Pairing of 17 active electrons in levels of a periodic 4×6 tight-binding lattice: quasi-spin bounds

Above three frozen levels, the model keeps four levels at ε = 0, 1, 2, 3 (in model units), with room for 6, 2, 6, 2 time-reversed pairs. Of the 17 electrons, one in level 3 stays unpaired (seniority 1), and its fixed energy 2 is left out. With p_j pairs in level j, and S₊ = Σ S_j₊ creating a pair in any state,
H = 2 p₂ + 4 p₃ + 6 p₄ − G S₊S₋, G = 1.
Bound the lowest energy E in this sector.

Bounds are rounded outwards (lower ones down, upper ones up), and the terms that go into them to the safe side. Gaps come from the printed numbers, unless stated otherwise.

Blocking leaves Ω = 6, 2, 5, 2 places for 8 pairs. The levels are quasi-spins 3, 1, 5/2, 1, with S_j₊S_j₋ = p_j(Ω_j − p_j + 1). The Fermi sea p = (6, 2, 0, 0) gives E ≤ 4 − 1·(6·1 + 2·1) = −4. The total quasi-spin is ≤ 15/2, so its Casimir gives S₊S₋ ≤ 8·8 = 64 and E ≥ 4 − 1·64 = −60. The state φ that attains 64 fills each level to 8/15, and has energy (8/15)·36 − 64 ≤ −44.8.

Cauchy–Schwarz. Here the hole ordering S₊S₋ = S₋S₊ + 1 does better. With weights w = 0.35, 0.16, 0.33, 0.16 of sum 1, S₋S₊ ≤ Σ S_j₋S_j₊/w_j, so H ≥ Σ f_j(p_j) − 1 with convex f_j:
f₁ = −(1/0.35)(p + 1)(6 − p), increments −11.4, −5.7, 0, 5.7, 11.4, 17.1
f₂ = 2 p − (1/0.16)(p + 1)(2 − p), increments 2.0, 14.5
f₃ = 4 p − (1/0.33)(p + 1)(5 − p), increments −5.1, 1.0, 7.0, 13.1, 19.2
f₄ = 6 p − (1/0.16)(p + 1)(2 − p), increments 6.0, 18.5
The 8 smallest increments end at 6.0 (next: 7.0) and give p = (4, 1, 2, 1), so E ≥ −28.58 − 10.5 − 19.28 − 6.5 − 1 ≥ −65.9.

Schur complement. The state φ draws 8 of 15 places without replacement, so its energy variance is (8·7/14)·[160/15 − (36/15)²] ≤ 19.63. Orthogonal to φ the quasi-spin is ≤ 13/2, so S₊S₋ ≤ 7·7 and H ≥ 4 − 1·49 = −45. The lower root of (−44.8 − E)(−45 − E) = 19.63 gives E ≥ −49.34.

Barta. No off-diagonal element of H is positive, so E is at least the least local energy Hψ/ψ of any ψ > 0. With the amplitude Π x_j^p_j on each placement of the 8 pairs, Hψ/ψ = Σ 2ε_j p_j − G[8 + (Σ p_j/x_j)(Σ (Ω_j − p_j) x_j)]. For x = 1, 0.89, 0.767, 0.682, the five lowest of the 49 fillings p and the highest are
(6, 2, 0, 0): 4 − 1·(8 + 8.2472·5.199) ≥ −46.88
(6, 0, 2, 0): 8 − 1·(8 + 8.6076·5.445) ≥ −46.87
(0, 1, 5, 2): 34 − 1·(8 + 10.576·6.89) ≥ −46.87
(1, 0, 5, 2): 32 − 1·(8 + 10.452·6.78) ≥ −46.87
(6, 1, 1, 0): 6 − 1·(8 + 8.428·5.322) ≥ −46.86
(3, 2, 1, 2): 20 − 1·(8 + 9.484·6.068) ≥ −45.55
So E ≥ −46.88.

Two-level pieces. Write H as a sum of three pieces, each with one step of the spectrum and a share of G, so that E is at least the sum of their minima. With q pairs above level k, a piece is tridiagonal in q, for two quasi-spins that Perron–Frobenius makes maximal.
k | piece | quasi-spins | q | lowest ≥
1 | 2 q − 0.37 S₊S₋ | 3, 9/2 | 2 to 8 | −14.768
2 | 2 q − 0.38 S₊S₋ | 4, 7/2 | 0 to 7 | −17.554
3 | 2 q − 0.25 S₊S₋ | 13/2, 1 | 0 to 2 | −14.351
Piece 1 has diagonal (−4.14, −5.47, −5.32, −3.69, −0.58, 4.01, 10.08) and off-diagonal −0.37·(√126, √240, √300, √288, √210, √96). Shifted by 14.768, its pivots are 10.6, 7.67, 5.17, 3.13, 1.59, 0.695, 5.9 > 0.
Piece 2 has diagonal (−3.04, −5.98, −7.4, −7.3, −5.68, −2.54, 2.12, 8.3) and off-diagonal −0.38·(√56, √168, √270, √320, √300, √216, √98). Shifted by 17.554, its pivots are 14.5, 11.0, 7.95, 5.35, 3.24, 1.64, 0.637, 3.6 > 0.
Piece 3 has diagonal (−12, −10.75, −8.5) and off-diagonal −0.25·(√96, √98). Shifted by 14.351, its pivots are 2.35, 1.05, 0.012 > 0.
Summing all three, E ≥ −46.68.

The projected BCS state (S₁₊ + 0.88 S₂₊ + 0.76 S₃₊ + 0.67 S₄₊)⁸|blocked⟩/8! has a squared norm of about 577, the t⁸ coefficient of (1 + t)⁶ (1 + 0.7744 t)² (1 + 0.5776 t)⁵ (1 + 0.4489 t)². It has ⟨p⟩ ≈ 3.71, 1.10, 2.37, 0.815 and, from unrounded values, Σ 2ε_j⟨p_j⟩ ≤ 16.5727 and ⟨S₊S₋⟩ ≥ 62.6776, so E ≤ 16.5727 − 1·62.6776 ≤ −46.104. Barta's least and greatest local energies Hψ/ψ for a converged ψ > 0 (49 components, 10 ms) give −46.107 ≤ E ≤ −46.106, with ⟨p⟩ ≈ 3.71, 1.10, 2.38, 0.812. That upper bound is a gain of 42.106 on the sea, of which this projected state misses 0.0047%.

The column G = 1 gives the gap from each lower bound above to −46.106, as a share of that gain. The other two use their own gains, and retuned, unrounded bounds.
method | G = 0.25 | G = 1 | G = 4 | time
Casimir | 270% | 33% | 7.1% | <1 ms
Cauchy–Schwarz | 99% | 47% | 38% | 40 ms
Schur | 211% | 7.7% | 0.051% | <1 ms
Barta | 43% | 1.8% | 0.097% | 20 ms
two-level pieces | 33% | 1.4% | 0.069% | 30 ms